Ground-state bootstrap of coupled anharmonic modes

On the whole of ℝ², with ħ = 1, H = ½(p_x² + p_y²) + V and
  V = 0.25x⁴ − y² + 0.5y⁴ − 0.1xy + 0.1xy³.
Bound the ground energy E₀ on both sides.

Bounds, including derived ones, are rounded outwards (lower ones down, upper ones up). Widths and growth factors come from the printed numbers, and keep two significant digits.

The ground state is invariant under (x, y) → (−x, −y). The partial derivatives of V are
  V_x = x³ + 0.1y³ − 0.1y
  V_y = 0.3xy² + 2y³ − 0.1x − 2y
Stationarity, ⟨[H, O]⟩ = 0, gives
  O = xp_x: ⟨p_x²⟩ = ⟨x⁴⟩ + 0.1⟨xy³⟩ − 0.1⟨xy⟩
  O = yp_y: ⟨p_y²⟩ = 0.3⟨xy³⟩ + 2⟨y⁴⟩ − 0.1⟨xy⟩ − 2⟨y²⟩
  O = xp_y − yp_x: −⟨x³y⟩ + 0.3⟨x²y²⟩ + 2⟨xy³⟩ − 0.1⟨y⁴⟩ − 0.1⟨x²⟩ − 2⟨xy⟩ + 0.1⟨y²⟩ = 0
So E₀ = ⟨ε⟩, with ε = 0.75x⁴ + 0.3xy³ + 1.5y⁴ − 0.2xy − 2y².

Every state has ⟨O†O⟩ ≥ 0, and the ground state also has ⟨O†[H, O]⟩ ≥ 0, as O cannot lower its energy. For O = ∂_x + W, with a polynomial W, these are ⟨P⟩ ≥ 0 and ⟨N⟩ ≥ 0, where
  P = xV_x + W² − W_x, N = ½V_xx − 2WV_x + 0.5|∇W|², and likewise in the other variables.

From below:
  O = ∂_x + 0.8x: P₁ = x⁴ + 0.1xy³ + 0.64x² − 0.1xy − 0.8
  O = ∂_y + 0.5y: P₂ = 0.3xy³ + 2y⁴ − 0.1xy − 1.75y² − 0.5
  ε − 0.5P₁ − 0.5P₂ = 0.25x⁴ + 0.1xy³ + 0.5y⁴ − 0.32x² − 0.1xy − 1.125y² + 0.65
This equals −0.12 + vᵀGv, where the positive pivots of G's Gaussian elimination show that it is a sum of squares:
  v = (y², xy, x², 1), G = [0.5, 0.05, −0.01, −0.5625; 0.05, 0.02, 0, −0.05; −0.01, 0, 0.25, −0.16; −0.5625, −0.05, −0.16, 0.77], pivots ≈ 0.50, 0.015, 0.25, 0.017
Hence E₀ ≥ −0.12.

From above:
  O = ∂_x + 1.7x: N₃ = −3.4x⁴ − 0.34xy³ + 1.5x² + 0.34xy + 1.445
  O = ∂_y + 2.3y: N₄ = −1.38xy³ − 9.2y⁴ + 0.76xy + 12.2y² + 1.645
  −ε − 0.29N₃ − 0.165N₄ = 0.236x⁴ + 0.0263xy³ + 0.018y⁴ − 0.435x² − 0.024xy − 0.013y² − 0.690475
This equals −0.92 + vᵀGv:
  v = (y², xy, x², 1), G = [0.018, 0.01315, −0.01, −0.0065; 0.01315, 0.02, 0, −0.012; −0.01, 0, 0.236, −0.2175; −0.0065, −0.012, −0.2175, 0.229525], pivots ≈ 0.018, 0.010, 0.23, 0.015
Hence E₀ ≤ 0.92.

Give weight 1 to x and y and weight 2 to each momentum. Both conditions, for all O up to a total weight, and stationarity, for products of two such O, form a semidefinite program in the moments. Its least and greatest ⟨H⟩ bound E₀, and its duals are checked exactly. The width between the bounds is relative to the zero-point energy, E₀ − min V ≈ 0.989.

constraints | free moments | lower | upper | width | seconds
⟨V⟩ with position moments only | 8 | −0.5001 | none | — | 0.02
weight 2, without ⟨O†[H, O]⟩ ≥ 0 | 7 | −0.088 | none | — | 0.02
weight 2 (8 operators) | 7 | −0.088 | 0.876 | 0.97 | 0.04
weight 3 (16 operators) | 15 | 0.472 | 0.636 | 0.17 | 0.07
weight 4 (30 operators) | 24 | 0.48895 | 0.505 | 0.016 | 0.2
weight 5 (50 operators) | 39 | 0.4890825 | 0.48920 | 1.2×10⁻⁴ | 0.5
weight 6 (80 operators) | 55 | 0.489083685 | 0.48908470 | 1.0×10⁻⁶ | 2
weight 7 (120 operators) | 79 | 0.489083708 | 0.489083716 | 8.1×10⁻⁹ | 9

Trial states give E₀ ≤ 0.48970 (Hartree product) and E₀ ≤ 0.489083710 (44 oscillator states a variable). The bootstrap's upper bound passes the first at weight 5.

With constraints left out at weight 5, each bound's distance from the opposite end of the best interval, [0.489083708, 0.489083710], grows by the factor in brackets:

restriction | lower | upper
momenta appear in no product | 0.467 (×18000) | 0.742 (×2200)
no product of two momenta | 0.48885 (×190) | 0.503 (×120)
no O above weight 2 mixes variables | 0.48843 (×540) | 0.4945 (×47)
⟨O†O⟩ only without momenta | 0.4872 (×1600) | 0.4968 (×66)
no O of weight 5 acts on y | 0.48895 (×110) | 0.505 (×140)

The same constraints bound other means. The further columns are uncertified.

mean of | certified at weight 5 | a loose optimum at weight 2, without ⟨O†[H, O]⟩ ≥ 0 | Hartree product state
x² | [0.45660, 0.45661] | 0.63 | 0.46
y² | [0.60532, 0.60537] | 1.11 | 0.60
xy | [−0.01020, −0.01018] | −0.012 | 0 within 10⁻⁴
x⁴ | [0.56213, 0.56214] | 0.40 | 0.56
p_x² | [0.56090, 0.56091] | 0.39 | 0.56

The covariance of x and y is in [−0.01020, −0.01018], so they are anticorrelated. O = −0.07x + y − 0.01xy² has zero mean, ⟨O[H, O]⟩ ≤ 0.5032 and ⟨O²⟩ ≥ 0.6098, so E₁ − E₀ ≤ 0.826 (diagonalization gives 0.785). The variance of x is at least 0.456, so the dipole sum rule makes its polarizability at least 4 × 0.456² ≥ 0.831.